Is there a complete gap above band 2 of a rectangular lattice with plane group p2gg?

An atom in the infinite continuum has H = −∇² + V with

V = 4 cos x cos y + 6 sin 2x sin y.

The coordinates are the phases bᵢ·r of the cell's reciprocal basis, so ∇² = ∂x² + 2∂y², with energies in units of ħ²b₁²/2m. Reciprocal vectors G = (h, j) have integer entries, and |G|² = h² + 2j². Bound Δ = min E₃(k) − max E₂(k), over the whole Brillouin zone of the primitive cell.

Bounds are rounded outwards (lower ones down, upper ones up), and squared distances are rounded up. Percentages and bounds on Δ come from the printed numbers, unless marked “before rounding” or “by slope”.

Term by term V ≥ −(4×1 + 6×1) = −10, and subdividing the cell proves V ≥ v = −6.67. Treated as separate oscillators (uncertified), the wells give no gap above band 2, to the digits shown.

well at (in units of π) | per primitive cell | V | curvatures κ | quanta √(2κ) | lowest level
(0.77, 0.35) | 4 | −6.67 | 11.7, 24.3 | 4.84, 6.97 | −0.77

Symmetry and time reversal leave 1/4 of the zone, a quadrilateral with corners Γ = (0, 0), X = (1/2, 0), Y = (0, 1/2) and S = (1/2, 1/2), where |k|² ≤ 3/4. Plane waves up to a cutoff give upper bounds. On the rest H(k) ≥ d(G) = (|G| − |k|max)² − 6.67. If every d exceeds −1, subtracting Σ V|G⟩⟨G|V/(d + 1) over them (Schur) gives a lower matrix, whose levels below −1 are lower bounds at every k. Where a coarse search puts the edges, the two matrices give:

G² up to | waves | least d | E₂ at Γ | E₃ at Γ
4 | 11 | (√6 − 0.866)² − 6.67 ≈ −4.2 | ≤ −1.083, no lower bound | ≤ −0.377, no lower bound
11 | 27 | (√12 − 0.866)² − 6.67 ≈ 0.1 | [−4.038, −1.702] | [−2.606, −1.221]
22 | 51 | (√24 − 0.866)² − 6.67 ≈ 9.6 | [−1.917, −1.889] | [−1.308, −1.262]
44 | 101 | (√48 − 0.866)² − 6.67 ≈ 30.1 | [−1.900867, −1.900797] | [−1.28220, −1.28204]
81 | 183 | (√82 − 0.866)² − 6.67 ≈ 60.4 | [−1.900842, −1.900841] | [−1.282149, −1.282148]

With 183 waves, the symmetry points and corners show that Δ ≤ −1.282 + 1.901 = 0.619:

k | levels for V = 0 | lower bands, roughly | E₂ | E₃
Γ | 0, 1 (×2) | −2.16 | [−1.901, −1.900] | [−1.283, −1.282]
X | 1/4 (×2), 9/4 (×6) | −2.05 | [−2.055, −2.054] | [−1.091, −1.090]
Y | 1/2 (×2), 3/2 (×4) | −2.02 | [−2.018, −2.017] | [−1.164, −1.163]
S | 3/4 (×4) | −2.02 | [−2.016, −2.015] | [−1.171, −1.170]

In between, use that H(k) − |k|² is affine in k. Cut the domain into six cells and freeze the two lowest states of each centre. Their top Ritz value is at least E₂ and convex in k, so the corners prove E₂ ≤ −1.821:

corners | top Ritz value there
Γ, (0, 1/4), (1/4, 1/4) | −1.821, −1.899, −1.911
Γ, (1/4, 0), (1/4, 1/4) | −1.836, −1.926, −1.897
(0, 1/4), Y, (1/4, 1/4) | −1.905, −1.938, −1.900
(1/4, 0), X, (1/4, 1/4) | −1.933, −2.010, −1.890
(1/4, 1/4), Y, S | −1.897, −1.918, −1.919
(1/4, 1/4), X, S | −1.934, −1.916, −1.858

For E₃, cut the domain afresh, and in each cell add to the lower matrix a large multiple of the projector on the centre's two lowest states. That has rank two, so the least eigenvalue μ is still at most E₃. For any point c, μ − |k − c|² is concave in k, so its least value at the corners bounds the whole cell. With rounded entries this gives E₃ ≥ −1.342:

corners | μ there | c | squared distance to c | least difference
Γ, (0, 1/4), (1/4, 1/4) | −1.304, −1.265, −1.238 | (0.07, 0.09) | 0.022, 0.057, 0.084 | −1.326
Γ, (1/4, 0), (1/4, 1/4) | −1.317, −1.228, −1.231 | (0.07, 0.07) | 0.015, 0.043, 0.098 | −1.332
(0, 1/4), Y, (1/4, 1/4) | −1.262, −1.210, −1.247 | (0.1, 0.32) | 0.020, 0.075, 0.033 | −1.285
(1/4, 0), X, (1/4, 1/4) | −1.225, −1.117, −1.242 | (0.25, 0.14) | 0.040, 0.102, 0.025 | −1.267
(1/4, 1/4), Y, S | −1.238, −1.223, −1.231 | (0.26, 0.43) | 0.065, 0.078, 0.068 | −1.303
(1/4, 1/4), X, S | −1.228, −1.158, −1.262 | (0.5, 0.3) | 0.068, 0.180, 0.080 | −1.342

Conversely, E₂ ≥ −1.90084169 at Γ and E₃ ≤ −1.28214832 there too, so Δ ≤ 0.61869337. The slack is the distance to that, as a share of its size. Now bisect the worst cell repeatedly, each half keeping its parent's bound if that is better. Here the corner values and distances aren't rounded. For comparison, the last column uses only that √(E + 6.67) has slope at most 1 in k, with at least as many cells.

cells | max E₂ ≤ | min E₃ ≥ | Δ ≥ | slack | time | Δ ≥, by slope
2 + 2 | −1.611 | −1.547 | 0.064 | 90% | 55 ms | −3.759
6 + 6 | −1.821 | −1.340 | 0.481 | 22% | 0.2 s | −1.754
24 + 24 | −1.8995 | −1.2824 | 0.6171 | 0.26% | 0.9 s | −0.593
100 + 100 | −1.90084160 | −1.28214850 | 0.61869310 | 4.4×10⁻⁵% | 3.8 s | 0.062

So 0.61869310 ≤ Δ ≤ 0.61869337, and the gap is complete. Before rounding, the cutoff's uncertainty in the two levels behind the upper bound makes up nearly all of this interval. Discarding the cells whose bounds rule them out puts the maximum within 0.0017 of Γ and the minimum within 0.0017 of Γ, up to symmetry.

The same proof at other depths gives:

V scaled by | max E₂ | min E₃ | Δ
0.25 | [0.638, 0.640] | [0.789, 0.792] | [0.149, 0.154]
0.5 | [−0.091, −0.090] | [0.308, 0.310] | [0.398, 0.401]
0.75 | [−0.957, −0.956] | [−0.414, −0.413] | [0.542, 0.544]
1 | [−1.90084169, −1.90084160] | [−1.28214850, −1.28214832] | [0.61869310, 0.61869337]